Certifying the spin gap of a triakis tetrahedron in the attractive Hubbard model

The eight sites have one orbital each, and the 18 bonds are 1–2–3–4, 1–3, 1–4, 1–5, 1–6, 1–7, 2–4, 2–5, 2–6, 2–8, 3–5, 3–7, 3–8, 4–6, 4–7 and 4–8. The Hamiltonian is H = −t Σ hᵢⱼ + U Σ nᵢ↑nᵢ↓, where hᵢⱼ = Σσ (c†ᵢσ cⱼσ + h.c.) hops along a bond. Here t = 1 and U = −2, so energies are in units of t.

For six electrons in this finite lattice model, E(S) is the lowest energy with total spin S. Which spin lies lowest, and by how much?

Bounds are rounded outwards (lower ones down, upper ones up). Gaps and percentages come from the rounded numbers.

The one-electron levels are −4.854, −0.618 (three times), 1.618 (three times) and 1.854, so six free electrons leave an open shell, with four in the three orbitals at −0.618. Lieb's theorem for attraction gives a singlet ground state, but not the size of the gap.

S | multiplets | free electrons | E(S) ≤ (numerical eigenvector)
0 | 1,176 | −12.18 | −15.469
1 | 1,512 | −12.18 | −14.479
2 | 420 | −9.94 | −11.266
3 | 28 | −3.47 | −3.472

The trial states suggest Δ = E(1) − E(0) ≈ 0.990, but a positive lower bound on Δ needs a lower bound on E(1) above −15.469. We minimize ⟨H⟩ over moments for which ⟨A†B⟩ is a positive semidefinite matrix, and verify the dual solution in interval arithmetic. The sector enters as ⟨A†Z⟩ = 0 for Z = Σnᵢ − 6 and the total Sᶻ − S and S⁺, which annihilate a multiplet's top state. Moments are averaged over the 24 permutations of the sites that preserve H. Rung 0 draws A and B from 1, cᵢσ, nᵢ, nᵢ↑nᵢ↓, cᵢ↑cᵢ↓ and the spins Sᵢ, and each later rung adds a family, all together with adjoints, spin-rotated images and i ↔ j.

rung | added | moments | seconds | E(0) ≥ | E(1) ≥ | Δ ≥ | Δ ≤
0 | – | 30 and 52 | 0.08 | −18.181 | −16.181 | −0.712 | 3.702
1 | nᵢ↓cᵢ↑ on the 8 sites | 40 and 72 | 0.09 | −16.048 | −14.970 | 0.499 | 1.569
2 | c†ⱼ↓cᵢ↑cᵢ↓ on the 18 bonds | 94 and 177 | 0.2 | −16.003 | −14.824 | 0.645 | 1.524
3 | nᵢcⱼ↑ on the 18 bonds | 168 and 316 | 0.7 | −15.651 | −14.665 | 0.804 | 1.172
4 | c†ᵢσ cⱼσ′ and cᵢσ cⱼσ′ on the 18 bonds | 203 and 410 | 1.3 | −15.579 | −14.634 | 0.835 | 1.100
5 | c†ₖ↓cᵢ↑cᵢ↓ on the 10 pairs i, k two bonds apart | 254 and 512 | 1.6 | −15.537 | −14.574 | 0.895 | 1.058
6 | nᵢcₖ↑ on the 10 pairs i, k two bonds apart | 276 and 558 | 1.7 | −15.513 | −14.536 | 0.933 | 1.034
7 | Sᶻᵢcⱼ↑ + S⁻ᵢcⱼ↓ on the 18 bonds | 386 and 815 | 4.6 | −15.498 | −14.523 | 0.946 | 1.019

Rung 1 is the first to prove Δ > 0, and the last bracket is 7.4% as wide as the expected gap. For the other spins, rung 0 without the condition on S⁺ gives E(S) ≥ −11.945 for all S ≥ 2. So the ground state is a singlet, and these bounds put every other spin at least 0.946 higher. Here the sectors are small enough for verified Cholesky factorizations of H − E. With the numerical eigenvectors they give −15.4698 ≤ E(0) ≤ −15.4697 and −14.4796 ≤ E(1) ≤ −14.4795, so 0.9901 ≤ Δ ≤ 0.9903. The differences of each rung's two lower bounds, 1.078, 1.179, 0.986, 0.945, 0.963, 0.977 and 0.975 from rung 1 on, are only estimates. At rung 7, a rotation-invariant mixture with only ⟨S²⟩ ≥ 2 has 386 moments and gives E(1) ≥ −15.065, a loss of 0.542. Keeping Sᶻ = 1 but dropping the condition on S⁺ gives −14.524, a loss of 0.001.

Some uncertified moments at rung 7, beside the symmetry-averaged trial states', are:

moment | S = 0, optimum | S = 0, trial | S = 1, optimum | S = 1, trial
⟨Sᶻ₁⟩ | 0.000 | 0.000 | 0.083 | 0.082
⟨Sᶻ₅⟩ | 0.000 | 0.000 | 0.167 | 0.168
⟨h₁₂⟩ | 0.564 | 0.567 | 0.533 | 0.537
⟨h₁₅⟩ | 0.701 | 0.701 | 0.722 | 0.723
electrons per orbital at −4.854 | 1.983 | 1.984 | 1.984 | 1.984
electrons per orbital at −0.618 | 1.294 | 1.295 | 1.302 | 1.308
electrons per orbital at 1.618 | 0.032 | 0.031 | 0.023 | 0.019
electrons per orbital at 1.854 | 0.039 | 0.038 | 0.040 | 0.035

For other values of U the first rungs give these lower bounds on Δ.

U | E(0) ≤ | E(1) ≤ | difference | rung 1 | rung 2 | rung 3 | rung 4 | rung 5 | rung 6 | rung 7
−8 | −28.800 | −23.920 | 4.880 | 3.270 | 3.610 | 4.187 | 4.235 | 4.424 | 4.551 | 4.585
1 | −11.285 | −11.259 | 0.026 | −0.131 | −0.109 | −0.072 | −0.033 | −0.002 | 0.011 | 0.016
2 | −10.569 | −10.494 | 0.075 | −0.393 | −0.342 | −0.247 | −0.119 | −0.047 | −0.018 | 0.022
4 | −9.515 | −9.363 | 0.152 | −0.874 | −0.784 | −0.582 | −0.294 | −0.202 | −0.168 | −0.037
8 | −8.285 | −8.091 | 0.194 | −1.311 | −1.207 | −0.898 | −0.502 | −0.402 | −0.353 | −0.165
16 | −7.213 | −7.031 | 0.182 | −1.484 | −1.375 | −1.000 | −0.634 | −0.528 | −0.458 | −0.261